Spectral gap of a quantum graph with 13 vertices and 15 wires

The wires are AB, BC, BD, DH, EF, EH, GJ, JK of length 1; BE, CD, CL, FG, FI, GH, JM of length 2. The Hamiltonian is −d²/dx², with ψ continuous and outgoing slopes that add up to zero at each vertex, so λ₁ = 0. Bound the gap λ₂. Does an extra wire raise it or lower it?

Bounds are rounded outwards (lower ones down, upper ones up). Percentages and ratios come from the printed bounds.

Cutting AB, CL, FI, GJ, JK or JM disconnects the graph, so rearrangement compares it only with an interval of the same length 22 (Nicaise): λ₂ ≥ π²/484 ≥ 0.0203.

From above, take ψ linear on each wire, with A = −5, B = −5, C = −6, D = −4, E = −1, F = 2, G = 5, H = −1, I = 2, J = 9, K = 9, L = −8, M = 11.

wire | ℓ | ∫ψ′² | ∫ψ | ∫ψ²
AB | 1 | 0 | −5 | 25
BC | 1 | 1 | −11/2 | 91/3
BD | 1 | 1 | −9/2 | 61/3
BE | 2 | 8 | −6 | 62/3
CD | 2 | 2 | −10 | 152/3
CL | 2 | 2 | −14 | 296/3
DH | 1 | 9 | −5/2 | 7
EF | 1 | 9 | 1/2 | 1
EH | 1 | 0 | −1 | 1
FG | 2 | 9/2 | 7 | 26
FI | 2 | 0 | 4 | 8
GH | 2 | 18 | 4 | 14
GJ | 1 | 16 | 7 | 151/3
JK | 1 | 0 | 9 | 81
JM | 2 | 2 | 20 | 602/3
all | 22 | 145/2 | 3 | 1904/3

With its mean removed, λ₂ ≤ (145/2)/(1904/3 − 3²/22) = 4785/41861 ≤ 0.1144.

On all such functions, ∫ψ′² − 0.111∫ψ² has the diagonal (0.963, 3.315, 1.815, 2.352, 2.352, 1.815, 1.815, 2.352, 0.426, 2.352, 0.963, 0.426, 0.426) and the off-diagonals −1.0185 for ℓ = 1 and −0.537 for ℓ = 2. Of its pivots 0.963, 2.24, 1.35, 1.15, 2.02, 1.30, 1.59, −0.325, 0.678, 2.17, 0.484, 0.288, 0.0070, one is negative, so these functions' gap exceeds 0.111. The rest of a general ψ vanishes at the vertices, adds its energy without a cross term, and costs at least π²/4. By Cauchy–Schwarz, 1/λ₂ ≤ 1/0.111 + 4/π², so λ₂ ≥ 0.1062. Dividing the wires into equal elements, the same two arguments give:

length | nodes | lower | upper | width/upper | time
1 | 20 | 0.1090 | 0.1104 | 1.3% | 1 ms
1/2 | 42 | 0.10925 | 0.10956 | 0.28% | 3 ms
1/4 | 86 | 0.109291 | 0.109368 | 0.070% | 5 ms
1/8 | 174 | 0.109301 | 0.109321 | 0.018% | 20 ms

On a wire of length ℓ, a solution of energy k² is fixed by its end values, which allows an exact count. The number of levels below k² is Σ⌊kℓ/π⌋ plus the number of negative Gaussian pivots of the vertex matrix with diagonal Σ cot kℓ and off-diagonals −1/sin kℓ.

Here every kℓ is below π, so only the pivots count.

k | pivots, A to M | count
0.33061 | 2.91, 6.77, 4.08, 3.46, 6.10, 3.93, 4.81, −1.03, 2.00, 6.53, 1.46, 0.851, 3.0×10⁻⁵ | 1
0.33062 | 2.91, 6.77, 4.08, 3.46, 6.10, 3.93, 4.81, −1.03, 2.00, 6.53, 1.46, 0.851, −8.2×10⁻⁵ | 2

The count alone gives 0.1093029 ≤ λ₂ ≤ 0.1093096, and its lower bound is 5.4 times the first one.

An extra wire adds both a connection and some length. The same count is repeated for four of the 78 pairs of vertices, starting where the trial ψ differs most.

added | ℓ | trial ψ at its vertices | new λ₂ ≥ | new λ₂ ≤ | change of midpoint
LM | 1 | −8, 11 | 0.20991 | 0.20992 | +92%
LM | 3 | −8, 11 | 0.15571 | 0.15572 | +42%
LM | 8 | −8, 11 | 0.079310 | 0.079311 | −27%
EK | 1 | −1, 9 | 0.14274 | 0.14275 | +31%
EK | 3 | −1, 9 | 0.12602 | 0.12603 | +15%
EK | 8 | −1, 9 | 0.089111 | 0.089112 | −18%
EG | 1 | −1, 5 | 0.13177 | 0.13178 | +21%
EG | 3 | −1, 5 | 0.11831 | 0.11832 | +8.2%
EG | 8 | −1, 5 | 0.10205 | 0.10206 | −6.6%
CD | 1 | −6, −4 | 0.10908 | 0.10909 | −0.20%
CD | 3 | −6, −4 | 0.099092 | 0.099094 | −9.3%
CD | 8 | −6, −4 | 0.077547 | 0.077548 | −29%

Among these, the largest rise is 92%, for LM of length 1, and the largest fall is 29%, for CD of length 8.